Shooting with a truncated series for a quadratic-plus-quartic potential in three dimensions

(a) A particle in three dimensions has H = −∇² + V with V = 2r⁴ + 2r² (ħ²/2m = 1). E₀ is its lowest energy with angular momentum ℓ = 2. Enclose E₀ with a few terms of a Taylor series.
(b) As in (a), with V = 2r⁴ + 9r².

Bounds are rounded outwards (lower ones down, upper ones up). Gaps and percentages come from the rounded numbers as printed.

(a) Writing ψ = r²Yf(r), with Y a spherical harmonic, makes f a radial function in 7 dimensions, with ∇²f = f″ + 6f′/r and weight r⁶.

Solve (H − E)Pφ = 0 by a series P = Σcₙrⁿ with c₀ = 1, and cut it off, leaving (H − E)Pφ = Rφ. If P > 0 and R ≥ 0, Barta's inequality gives E₀ ≥ E. If R ≤ 0 up to a first zero of P, then Pφ cut off there is a trial state, and E₀ ≤ E.

With E = 31/2 and φ = e^(−7r²/4), n(n + 5)cₙ = (7n − 5)cₙ₋₂ − (41/4)cₙ₋₄ + 2cₙ₋₆. So c₂ = 9/14, c₄ = (207/14 − 41/4)/36 = 127/1008 and c₆ = (4699/1008 − 369/56 + 2)/66 = 73/66528. Stopping there,
  P = 73r⁶/66528 + 127r⁴/1008 + 9r²/14 + 1 > 0
  R = 73r¹⁰/33264 + 64063r⁸/266112 + 743r⁶/14784 ≥ 0
so E₀ ≥ 31/2 = 15.5.

With E = 17 and φ = e^(−5r²/4), n(n + 5)cₙ = (5n − 19/2)cₙ₋₂ − (17/4)cₙ₋₄ + 2cₙ₋₆. So c₂ = (1/2)/14 = 1/28 and c₄ = (3/8 − 17/4)/36 = −31/288. Stopping there,
  P(2) = 1 + 1/7 − 31/18 < 0
  −R = 31r⁸/144 − 4265r⁶/8064 + 1445r⁴/4032 = (31/144)r⁴(r² − 5/4)² + 25r⁶/2688 + 355r⁴/16128 ≥ 0 up to r = 2
so E₀ ≤ 17.

So 15.50 ≤ E₀ ≤ 17.00, a gap of 9.2% of the height above the bottom of the well. Numerically (uncertified) E₀ ≈ 16.243. On the same scale the lower bound misses it by 4.6%, and the upper by 4.7%.

(b) With E = 70/3 and φ = e^(−9r²/4), n(n + 5)cₙ = (9n − 59/6)cₙ₋₂ − (45/4)cₙ₋₄ + 2cₙ₋₆. So c₂ = (49/6)/14 = 7/12 and c₄ = (1099/72 − 45/4)/36 = 289/2592. Stopping there,
  P = 289r⁴/2592 + 7r²/12 + 1 > 0
  R = 289r⁸/1296 − 101r⁶/1152 + 5629r⁴/15552 = (289/1296)r⁴(r² − 1)² + 3715r⁶/10368 + 2161r⁴/15552 ≥ 0
so E₀ ≥ 70/3 > 23.33.

With E = 239/10 and φ = e^(−7r²/4), n(n + 5)cₙ = (7n − 67/5)cₙ₋₂ − (13/4)cₙ₋₄ + 2cₙ₋₆. So c₂ = (3/5)/14 = 3/70 and c₄ = (219/350 − 13/4)/36 = −1837/25200. Stopping there,
  P(3) = 1 + 27/70 − 16533/2800 < 0
  −R = 1837r⁸/12600 − 32521r⁶/100800 + 28241r⁴/126000 = (1837/12600)r⁴(r² − 6/5)² + 13747r⁶/504000 + 8941r⁴/630000 ≥ 0 up to r = 3
so E₀ ≤ 239/10 = 23.9.

So 23.33 ≤ E₀ ≤ 23.90, a gap of 2.4% of the height above the bottom of the well. Numerically (uncertified) E₀ ≈ 23.744. On the same scale the lower bound misses it by 1.7%, and the upper by 0.66%.